Three electrons in a row of four wells, in one dimension

Three electrons (ħ = m = 1) move in the continuum on the whole line, in the potential v(x) = −7/cosh²(x + 4.5) − 6.5/cosh²(x + 1.5) − 6/cosh²(x − 1.5) − 6/cosh²(x − 4.5). They have the softened Coulomb repulsion w(r) = 2/√(r² + 0.0625). E is the lowest doublet, and E′ the lowest quartet.

Bounds, including those on v, orbital energies and Onsager's cost, are rounded outwards (lower ones down, upper ones up). Tabulated gaps come from the printed numbers.

Cutting the line at ±8 with Neumann conditions can only lower E, and v ≥ −0.026 outside. With one, two or three electrons out there, their repulsion dropped and the rest bounded as below, the energy is at least −9.888 − 0.026 = −9.914, −5.459 − 2 × 0.026 = −5.511 or −3 × 0.026 = −0.078. So a lower bound for |x| < 8 holds on the whole line, up to −9.914.

Inside the cuts, orbitals 1 to 5 have energies of at least −5.459, −5.120, −4.691, −4.588, −2.955. Dropping w gives E ≥ −2 × 5.459 − 5.120 = −16.038.

Onsager: w is positive definite, so the three electrons with countercharges 0.6, 0.5, 0.4 and 0.4 at −4.5, −1.5, 1.5 and 4.5 have energy ≥ 0, self-terms included. In place of their repulsion, v gains 0.6w(|x + 4.5|) + 0.5w(|x + 1.5|) + 0.4w(|x − 1.5|) + 0.4w(|x − 4.5|), at a cost of ½(3 + 0.6² + 0.5² + 0.4² + 0.4²)w(0) + 0.66w(3) + 0.44w(6) + 0.24w(9) ≤ 16.359. The new levels inside the cuts give E ≥ −2 × 2.077 − 1.993 − 16.359 = −22.506, worse than dropping w.

A preliminary trial state gives E ≤ −13.91. Bazley's inequality w ≥ P[P(w + c)⁻¹P]⁻¹P − c holds for any projection P and shift c > 0. If P keeps the orbital products with energy under the cutoff −13.91 + 3c, all others stay at or above −13.91, and a finite matrix gives the bound. Projected singly, the pairs in the orbitals (1,1,2), even or odd under exchange, would trade means for harmonic means:
pair | number | ⟨w⟩ | 1/⟨1/(w + 0.3)⟩ − 0.3
(1,1) even | 1 | 4.501 | 3.523
(1,2) odd | 1.5 | 0.726 − 0.020 ≈ 0.706 | 0.680
(1,2) even | 0.5 | 0.726 + 0.020 ≈ 0.746 | 0.687
First order is about −16.038 + 4.501 + 1.5 × 0.706 + 0.5 × 0.746 ≈ −10.105. The cutoff −13.01 keeps 30 doublets and gives −13.929. The best trial state's main configurations in the first eight orbitals have these uncertified weights.
orbitals | energy | in that matrix's lowest state | in the best trial state
(1,2,4) | −5.459 − 5.120 − 4.588 = −15.167 | 0.9310 | 0.9158
(1,2,3) | −5.459 − 5.120 − 4.691 = −15.270 | 0.0688 | 0.0696
(1,1,4) | −2 × 5.459 − 4.588 = −15.506 | under 0.0001 | 0.0059
(2,2,4) | −2 × 5.120 − 4.588 = −14.828 | under 0.0001 | 0.0038
(2,4,5) | −5.120 − 4.588 − 2.955 = −12.663 | left out | 0.0014
(1,4,5) | −5.459 − 4.588 − 2.955 = −13.002 | left out | 0.0013
(1,1,3) | −2 × 5.459 − 4.691 = −15.609 | under 0.0001 | 0.0005
all others | – | 0.0002 | 0.0017

Rayleigh–Ritz with walls at ±8 gives upper bounds, and gaps are relative to w's effect, 2.13.
c | cutoff | Neumann states | lower | upper | gap | time
0.3 | −13.01 | 30 | −13.929 | −13.900 | 1.4% | 0.10 s
0.7 | −11.81 | 77 | −13.9128 | −13.9115 | 0.061% | 90 ms
1.5 | −9.41 | 223 | −13.912100 | −13.912005 | 0.0045% | 0.20 s
3 | −4.91 | 876 | −13.9120439 | −13.9120381 | 0.00027% | 1.0 s
So −13.9120439 ≤ E ≤ −13.9120381. Even without w, the enclosures of the orbital energies would leave a gap of 1.8×10⁻⁶. The trial state has ⟨Σw⟩ ≈ 1.25 and largest natural occupations 1.025, 1.000, 0.975, under 0.001, with 1.00, 1.00, 0.01 and 0.99 electrons nearest to x = −4.5, −1.5, 1.5 and 4.5.

The same method encloses the other state.
state | bound without w (inside the cuts) | main orbitals and weight | lower | upper | minus E
lowest quartet | −15.270 | (1,2,4), 93% | −13.911864 | −13.911848 | [0.0001741, 0.0001959]

Other repulsions give:
w | E | E′ − E
0.2/√(r² + 0.0625) | [−15.4525, −15.4477] | [0.35048, 0.35529]
0.5/√(r² + 0.0625) | [−14.86705, −14.86699] | [0.00177, 0.00185]
1/√(r² + 0.0625) | [−14.54137, −14.54132] | [0.00058, 0.00066]
3/√(r² + 0.0625) | [−13.28911, −13.28908] | [0.00005, 0.00010]